An electron in a layer with image forces and an electric field: hypervirial bounds

In effective atomic units, H = −½ d²/dz² + 0.25/z − 0.01z acts in the 1D continuum region 0 < z < 10, with ψ = 0 on both walls. The 1/z term is the repulsion from an image charge. The electric force is 0.01, towards the right wall. Use moments of the density to locate E, the lowest level, and its force on the wall at z = R = 10, meaning −∂E/∂R at fixed potential.

Bounds, including intermediate ones, are rounded outwards (lower ones down, upper ones up), and the e at which the search starts is rounded down. Gaps come from the printed numbers.

With z = 10x and e = 200E, u = ψ obeys −u″ + Qu = eu, where Q = 5/x − 20x. Let ∫u² dx = 1 and w = u′(1)². For g(0) = 0, the commutator with g∂ + ∂g gives ⟨Dg⟩ = g(1)w, where Dg = ½g‴ + 2(e − Q)g′ − Q′g. So
  g = x: w = 2e − 5⟨1/x⟩ + 60⟨x⟩
  g = x²: w = 4e⟨x⟩ − 15 + 100⟨x²⟩
  g = x³: w = 6e⟨x²⟩ + 3 − 25⟨x⟩ + 140⟨x³⟩
  g = x⁴: w = 8e⟨x³⟩ + 12⟨x⟩ − 35⟨x²⟩ + 180⟨x⁴⟩
  g = x⁵: w = 10e⟨x⁴⟩ + 30⟨x²⟩ − 45⟨x³⟩ + 220⟨x⁵⟩
  g = x⁶: w = 12e⟨x⁵⟩ + 60⟨x³⟩ − 55⟨x⁴⟩ + 260⟨x⁶⟩
  g = x⁷: w = 14e⟨x⁶⟩ + 105⟨x⁴⟩ − 65⟨x⁵⟩ + 300⟨x⁷⟩
  g = x⁸: w = 16e⟨x⁷⟩ + 168⟨x⁵⟩ − 75⟨x⁶⟩ + 340⟨x⁸⟩
If Dg > 0 inside and g(1) ≤ 0, the two sides have opposite signs, so no level has that e. Dg is linear in e, so checking two energies excludes all between. The windows below are placed knowing the levels, from local-energy bounds.

Since 0.25/z − 0.01z ≥ −0.075, and the lowest level without it is at least 0.04934, E ≥ −0.02566. The search therefore starts at e = −6.

g = −x + x² − 15x³ + 15x⁴ has g(1) = 0 and
  x·Dg = e(−2x + 4x² − 90x³ + 120x⁴) + 5 − 60x + 495x² − 425x³ − 2100x⁴ + 2700x⁵.
At e = −6 that is 5 − 48x + 471x² + 115x³ − 2820x⁴ + 2700x⁵, which stays above 3.7 on 0 < x < 1, coming closest near x = 0.05.
At e = −2 that is 5 − 56x + 487x² − 245x³ − 2340x⁴ + 2700x⁵, which stays above 0.46 on 0 < x < 1, coming closest near x = 0.60.
This excludes −6 ≤ e ≤ −2.

g = −x² + 2x³ − 12x⁴ + 19x⁵ − 8x⁶ has g(1) = 0 and
  x·Dg = e(−4x² + 12x³ − 96x⁴ + 190x⁵ − 96x⁶) + 21x − 194x² + 890x³ − 1055x⁴ − 1720x⁵ + 4180x⁶ − 2080x⁷.
At e = −2 that is 21x − 186x² + 866x³ − 863x⁴ − 2100x⁵ + 4372x⁶ − 2080x⁷, which stays above 4.4x on 0 < x < 1, coming closest near x = 0.66.
At e = 1 that is 21x − 198x² + 902x³ − 1151x⁴ − 1530x⁵ + 4084x⁶ − 2080x⁷, which stays above 0.52x on 0 < x < 1, coming closest near x = 0.61.
This excludes −2 ≤ e ≤ 1.

g = −x − 7x² + 24x³ − 202x⁴ + 886x⁵ − 1535x⁶ + 1149x⁷ − 314x⁸ has g(1) = 0 and
  x·Dg = e(−2x − 28x² + 144x³ − 1616x⁴ + 8860x⁵ − 18420x⁶ + 16086x⁷ − 5024x⁸) + 5 + 177x − 3084x² + 32950x³ − 128610x⁴ + 168710x⁵ + 67483x⁶ − 375550x⁷ + 344700x⁸ − 106760x⁹.
At e = 18 that is 5 + 141x − 3588x² + 35542x³ − 157698x⁴ + 328190x⁵ − 264077x⁶ − 86002x⁷ + 254268x⁸ − 106760x⁹, which stays above 1.5 on 0 < x < 1, coming closest near x = 0.41.
At e = 25 that is 5 + 127x − 3784x² + 36550x³ − 169010x⁴ + 390210x⁵ − 393017x⁶ + 26600x⁷ + 219100x⁸ − 106760x⁹, which stays above 0.19 on 0 < x < 1, coming closest near x = 0.30.
This excludes 18 ≤ e ≤ 25.

Local-energy bounds show that the lowest level is the only one between e = 1 and 18, with the next Δ ≈ 34.8 higher. For each degree of g, linear programs extend chains of excluded windows inwards from those two values until the steps become small, each aimed part of the way to the known level and checked exactly. On what is left, any g with g(1) = 1 puts w between the extremes of Dg.
degree | new windows | e ≥ | e ≤ | gap/Δ | w ≥ | w ≤ | seconds
4 | 0 | 1 | 18 | 0.49 | 2 | 59 | 0.06
6 | 3 | 3 | 18 | 0.43 | 7 | 57 | 0.1
8 | 13 | 7.1 | 10.3 | 0.092 | 28 | 47 | 0.3
10 | 13 | 8.5 | 9.7 | 0.034 | 37.7 | 45.1 | 0.4
12 | 16 | 8.93 | 9.56 | 0.018 | 41.0 | 45.0 | 0.6
14 | 12 | 9.13 | 9.56 | 0.012 | 42.3 | 45.0 | 0.6
16 | 2 | 9.15 | 9.55 | 0.011 | 42.4 | 45.0 | 0.4
The best of these give 0.0457 ≤ E ≤ 0.0478, and the force w/(2R³) = w/2000 lies between 0.0212 and 0.0225.

The eigenfunction has e ≈ 9.55, ⟨1/x⟩ ≈ 1.904, ⟨x⟩ ≈ 0.5888 and ⟨x²⟩ ≈ 0.3742 (uncertified), so the first relation reads w ≈ 19.10 − 9.52 + 35.33 ≈ 44.9.